Making a bootstrap see the offset charge of a loop of three Josephson junctions

Superconducting islands 1 and 2 and the ground, 0, are joined by the junctions 1–0 (area 0.75), 1–2 (area 0.5) and 2–0 (area 0.5). A junction of the default area, 1, has capacitance C and Josephson energy 2, in units of e²/2C. H = 4(n − g)ᵀc⁻¹(n − g) + V, where c is the capacitance matrix in units of C, nⱼ = −i ∂/∂φⱼ counts Cooper pairs, with no cut-off, the offset charges are g = (0.4, 0), and
  V = −1.5 cos φ₁ − cos φ₂ − cos(φ₁ − φ₂).
Bound the ground energy E₀.

Bounds, including those on the charging energy, ε and the shift, are rounded outwards (lower ones down, upper ones up). Gaps and percentages come from the printed numbers.

Here c = [1.25, −0.5; −0.5, 1], so the charging energy at g = 0 is 4n₁² + 4n₁n₂ + 5n₂². With the offsets it is 4n₁² + 4n₁n₂ + 5n₂² − 3.2n₁ − 1.6n₂ + 0.64. With uⱼ = exp(iφⱼ), n − g has the same commutators as n, so squares alone can't prove more than the ground energy at g = 0. But charges are integers, which makes each of these products P nonnegative:
  n₁(n₁ − 1), n₂(n₂ − 1), (n₁ + n₂)(n₁ + n₂ − 1), (n₁ − n₂)(n₁ − n₂ − 1)

Subtracting
  n₁(n₁ − 1) + (n₁ + n₂)(n₁ + n₂ − 1)
leaves the charging energy 2n₁² + 2n₁n₂ + 4n₂² − 1.2n₁ − 0.6n₂ + 0.64, which is at least 0.46 for all real n. Its offset can only raise the energy, so E₀ ≥ 0.46 + min ε, where ε is the local energy of any exp F under 2n₁² + 2n₁n₂ + 4n₂² + V. Take
  F = 0.5 cos φ₁ + 0.2 cos φ₂ + 0.2 cos(φ₁ − φ₂)
  ∂₁F = −0.5 sin φ₁ − 0.2 sin(φ₁ − φ₂)
  ∂₂F = −0.2 sin φ₂ + 0.2 sin(φ₁ − φ₂)
  ε = −0.41 − 0.62 cos φ₁ − 0.3 cos φ₂ + 0.25 cos 2φ₁ + 0.1 cos(φ₁ + φ₂) − 0.3 cos(φ₁ − φ₂) + 0.08 cos 2φ₂ + 0.1 cos(2φ₁ − φ₂) + 0.12 cos(φ₁ − 2φ₂) + 0.08 cos(2φ₁ − 2φ₂)
A sum of squares proves ε ≥ −1.22, so E₀ ≥ −0.76. With more harmonics,
  F = 0.61 cos φ₁ + 0.25 cos φ₂ − 0.02 cos 2φ₁ − 0.02 cos(φ₁ + φ₂) + 0.25 cos(φ₁ − φ₂) − 0.02 cos(2φ₁ − φ₂) − 0.02 cos(φ₁ − 2φ₂)
  ε = −0.6297 − 0.3687 cos φ₁ − 0.0833 cos φ₂ + 0.2321 cos 2φ₁ − 0.0003 cos(φ₁ + φ₂) − 0.0833 cos(φ₁ − φ₂) + 0.115 cos 2φ₂ − 0.0484 cos 3φ₁ − 0.0466 cos(2φ₁ + φ₂) − 0.0003 cos(2φ₁ − φ₂) − 0.025 cos(φ₁ + 2φ₂) − 0.0929 cos(φ₁ − 2φ₂) + 0.0028 cos 3φ₂ + 0.0016 cos 4φ₁ + 0.0024 cos(3φ₁ + φ₂) − 0.0466 cos(3φ₁ − φ₂) + 0.0016 cos(2φ₁ + 2φ₂) + 0.115 cos(2φ₁ − 2φ₂) − 0.035 cos(φ₁ − 3φ₂) + 0.0024 cos(4φ₁ − φ₂) − 0.025 cos(3φ₁ − 2φ₂) − 0.035 cos(2φ₁ − 3φ₂) + 0.0016 cos(4φ₁ − 2φ₂) + 0.0028 cos(3φ₁ − 3φ₂) + 0.0028 cos(2φ₁ − 4φ₂)
Now ε ≥ −1.05, so E₀ ≥ −0.59. On the charge states (−1, 0), (0, 0), (0, 1), (1, −1), (1, 0),
  H = [7.84, −0.75, 0, 0, 0; −0.75, 0.64, −0.5, −0.5, −0.75; 0, −0.5, 4.04, 0, −0.5; 0, −0.5, 0, 4.04, −0.5; 0, −0.75, −0.5, −0.5, 1.44],
and the vector (0.09, 1, 0.2, 0.2, 0.62) gives E₀ ≤ −0.09.

Level L imposes ⟨O†O⟩ ≥ 0 on products of up to L of V's exponentials, or up to L − 1 and one charge, and ⟨O†PO⟩ ≥ 0 on products of up to L − 1. The duals are checked exactly. The gap is the distance to the best upper bound, relative to the shift E₀(g) − E₀(0) ≈ 0.318.

L | free moments | lower bound without P | with P | gap | seconds
1 | 20 | −0.93 | −0.77 | 1.7 | 0.03
2 | 98 | −0.5697 | −0.2544 | 0.060 | 0.5
3 | 248 | −0.55377 | −0.23557 | 0.0011 | 7

A trial state with all |nⱼ| ≤ 15 gives E₀ ≤ −0.23522. At g = 0, the last bound without P and a similar trial state put E₀(0) in [−0.55377, −0.55322], so the shift lies in [0.31765, 0.31855]. At level 2 the heaviest term with P is about 1.3 O†PO, with P = (n₁ + n₂)(n₁ + n₂ − 1) and O ≈ 1 − 0.1u₁ − 0.1u₂ − 0.1u₂⁻¹ − 0.1u₁⁻¹ − 0.1u₁u₂⁻¹ + 0.1u₁⁻¹u₂, rounded to tenths and without any smaller terms.

kept at level 2 (selected cases) | lower bound | part of the full gain
no P | −0.5697 | 0%
only ⟨P⟩ ≥ 0 | −0.4253 | 45.8%
only single islands' P | −0.3043 | 84.2%
only P = n₁(n₁ − 1) | −0.3073 | 83.2%
only P = n₂(n₂ − 1) | −0.5697 | 0%
only P = (n₁ + n₂)(n₁ + n₂ − 1) | −0.3073 | 83.2%
everything | −0.2544 | 100%

The last optimum without P has ⟨n⟩ = g, and its least ⟨P⟩ is ⟨n₁(n₁ − 1)⟩ = −0.14, which no integer charge allows.

As the first offset varies:

g₁ | E₀, from level 2 and a trial state
0 | [−0.570, −0.553]
0.1 | [−0.549, −0.526]
0.2 | [−0.477, −0.451]
0.3 | [−0.368, −0.342]